Local energies for a lattice exciton on a graph of six sites and eleven bonds

The bonds ⟨ij⟩ are 1–2, 1–3, 1–4, 1–5, 2–5, 2–6, 3–5, 3–6, 4–5, 4–6, 5–6. An electron hops with amplitude −t and a hole with −t′. They have energy U on the same site and V on bonded sites. Enclose the lowest eigenvalue E₀ for
  (a) t = 3; t′ = 4; U = −12; V = 0
  (b) t = 3; t′ = 4; U = −8; V = 0

Bounds are rounded outwards (lower ones down, upper ones up). Percentages come from the rounded numbers as printed.

(a) Let ψ depend on the particles' sites, in the order named. No off-diagonal element is positive, so by Perron–Frobenius some ground state is nonnegative and has every symmetry. Up to the site permutations (2 3 4), (1 6) and (2 3), the amplitudes (with their weights) are ψ₁ on [1,1] (2), ψ₂ on [1,2] (6), ψ₃ on [1,5] (2), ψ₄ on [1,6] (2), ψ₅ on [2,1] (6), ψ₆ on [2,2] (3), ψ₇ on [2,3] (6), ψ₈ on [2,5] (3), ψ₉ on [5,1] (2), ψ₁₀ on [5,2] (3), ψ₁₁ on [5,5] (1). The weight w counts the configurations that share an amplitude. H is symmetric for the squared norm Σ wψ², and ⟨H⟩ = Σ wψ(Hψ)/Σ wψ². On the amplitudes, H acts as
  (Hψ)₁ = −12ψ₁ − 12ψ₂ − 4ψ₃ − 9ψ₅ − 3ψ₉
  (Hψ)₂ = −4ψ₁ − 4ψ₃ − 4ψ₄ − 3ψ₆ − 6ψ₇ − 3ψ₁₀
  (Hψ)₃ = −4ψ₁ − 12ψ₂ − 4ψ₄ − 9ψ₈ − 3ψ₁₁
  (Hψ)₄ = −12ψ₂ − 4ψ₃ − 9ψ₅ − 3ψ₉
  (Hψ)₅ = −3ψ₁ − 3ψ₄ − 4ψ₆ − 8ψ₇ − 4ψ₈ − 3ψ₉
  (Hψ)₆ = −6ψ₂ − 8ψ₅ − 12ψ₆ − 4ψ₈ − 3ψ₁₀
  (Hψ)₇ = −6ψ₂ − 8ψ₅ − 4ψ₈ − 3ψ₁₀
  (Hψ)₈ = −6ψ₃ − 8ψ₅ − 4ψ₆ − 8ψ₇ − 3ψ₁₁
  (Hψ)₉ = −3ψ₁ − 3ψ₄ − 9ψ₅ − 12ψ₁₀ − 4ψ₁₁
  (Hψ)₁₀ = −6ψ₂ − 3ψ₆ − 6ψ₇ − 8ψ₉ − 4ψ₁₁
  (Hψ)₁₁ = −6ψ₃ − 9ψ₈ − 8ψ₉ − 12ψ₁₀ − 12ψ₁₁
The row sums are −40, −24, −32, −28, −25, −33, −21, −29, −31, −27, −47, so E₀ ≥ −47 (Gershgorin).

For any positive ψ, the lowest level is a weighted average of the entry-by-entry ratios Hψ/ψ, as the overlap of ψ with that nonnegative ground state shows. So the least ratio is a lower bound (Barta), while ⟨H⟩ is an upper bound. ψ = (5, 3, 4, 3, 3, 4, 2, 3, 4, 3, 6) gives Hψ = (−151, −81, −113, −91, −80, −111, −63, −98, −111, −98, −191), with ratios of about −30.2, −27, −28.25, −30.33, −26.67, −27.75, −31.5, −32.67, −27.75, −32.67, −31.83. The least gives E₀ ≥ −98/3 ≥ −32.6667, and ⟨H⟩ = (−1510 − 1458 − 904 − 546 − 1440 − 1332 − 756 − 882 − 888 − 882 − 1146)/(50 + 54 + 32 + 18 + 54 + 48 + 24 + 27 + 32 + 27 + 36) = −5872/201 ≤ −29.2139.

ψ = (12, 7, 10, 8, 7, 9, 6, 9, 10, 9, 18) gives Hψ = (−361, −210, −299, −217, −210, −269, −161, −254, −303, −257, −545), with ratios of about −30.08, −30, −29.9, −27.125, −30, −29.89, −26.83, −28.22, −30.3, −28.56, −30.28. The least gives E₀ ≥ −303/10 = −30.3, and ⟨H⟩ = (−8664 − 8820 − 5980 − 3472 − 8820 − 7263 − 5796 − 6858 − 6060 − 6939 − 9810)/(288 + 294 + 200 + 128 + 294 + 243 + 216 + 243 + 200 + 243 + 324) ≤ −29.3610.

Hence −30.3 ≤ E₀ ≤ −29.3610, a gap of 5.4% of the trial energy's depth below the best unsymmetrized configuration (at −12). Numerically (uncertified) E₀ ≈ −29.4071, so the lower bound has 95% of the slack.

(b) Now
  (Hψ)₁ = −8ψ₁ − 12ψ₂ − 4ψ₃ − 9ψ₅ − 3ψ₉
  (Hψ)₂ = −4ψ₁ − 4ψ₃ − 4ψ₄ − 3ψ₆ − 6ψ₇ − 3ψ₁₀
  (Hψ)₃ = −4ψ₁ − 12ψ₂ − 4ψ₄ − 9ψ₈ − 3ψ₁₁
  (Hψ)₄ = −12ψ₂ − 4ψ₃ − 9ψ₅ − 3ψ₉
  (Hψ)₅ = −3ψ₁ − 3ψ₄ − 4ψ₆ − 8ψ₇ − 4ψ₈ − 3ψ₉
  (Hψ)₆ = −6ψ₂ − 8ψ₅ − 8ψ₆ − 4ψ₈ − 3ψ₁₀
  (Hψ)₇ = −6ψ₂ − 8ψ₅ − 4ψ₈ − 3ψ₁₀
  (Hψ)₈ = −6ψ₃ − 8ψ₅ − 4ψ₆ − 8ψ₇ − 3ψ₁₁
  (Hψ)₉ = −3ψ₁ − 3ψ₄ − 9ψ₅ − 12ψ₁₀ − 4ψ₁₁
  (Hψ)₁₀ = −6ψ₂ − 3ψ₆ − 6ψ₇ − 8ψ₉ − 4ψ₁₁
  (Hψ)₁₁ = −6ψ₃ − 9ψ₈ − 8ψ₉ − 12ψ₁₀ − 8ψ₁₁
The row sums are −36, −24, −32, −28, −25, −29, −21, −29, −31, −27, −43, so E₀ ≥ −43.

ψ = (4, 3, 4, 3, 3, 3, 3, 4, 4, 4, 6) gives Hψ = (−123, −83, −118, −91, −85, −94, −70, −102, −120, −101, −188), with ratios of about −30.75, −27.67, −29.5, −30.33, −28.33, −31.33, −23.33, −25.5, −30, −25.25, −31.33. The least gives E₀ ≥ −94/3 ≥ −31.3334, and ⟨H⟩ = (−984 − 1494 − 944 − 546 − 1530 − 846 − 1260 − 1224 − 960 − 1212 − 1128)/(32 + 54 + 32 + 18 + 54 + 27 + 54 + 48 + 32 + 48 + 36) ≤ −27.8804.

ψ = (14, 9, 13, 10, 9, 10, 8, 11, 13, 11, 20) gives Hψ = (−392, −259, −363, −280, −259, −283, −203, −314, −365, −316, −573), with ratios of about −28, −28.78, −27.92, −28, −28.78, −28.3, −25.375, −28.55, −28.08, −28.73, −28.65. The least gives E₀ ≥ −259/9 ≥ −28.7778, and ⟨H⟩ = (−10976 − 13986 − 9438 − 5600 − 13986 − 8490 − 9744 − 10362 − 9490 − 10428 − 11460)/(392 + 486 + 338 + 200 + 486 + 300 + 384 + 363 + 338 + 363 + 400) ≤ −28.1382.

Hence −28.7778 ≤ E₀ ≤ −28.1382, a gap of 3.2% of the trial energy's depth below the best unsymmetrized configuration (at −8). Numerically E₀ ≈ −28.1665, so the lower bound has 96% of the slack.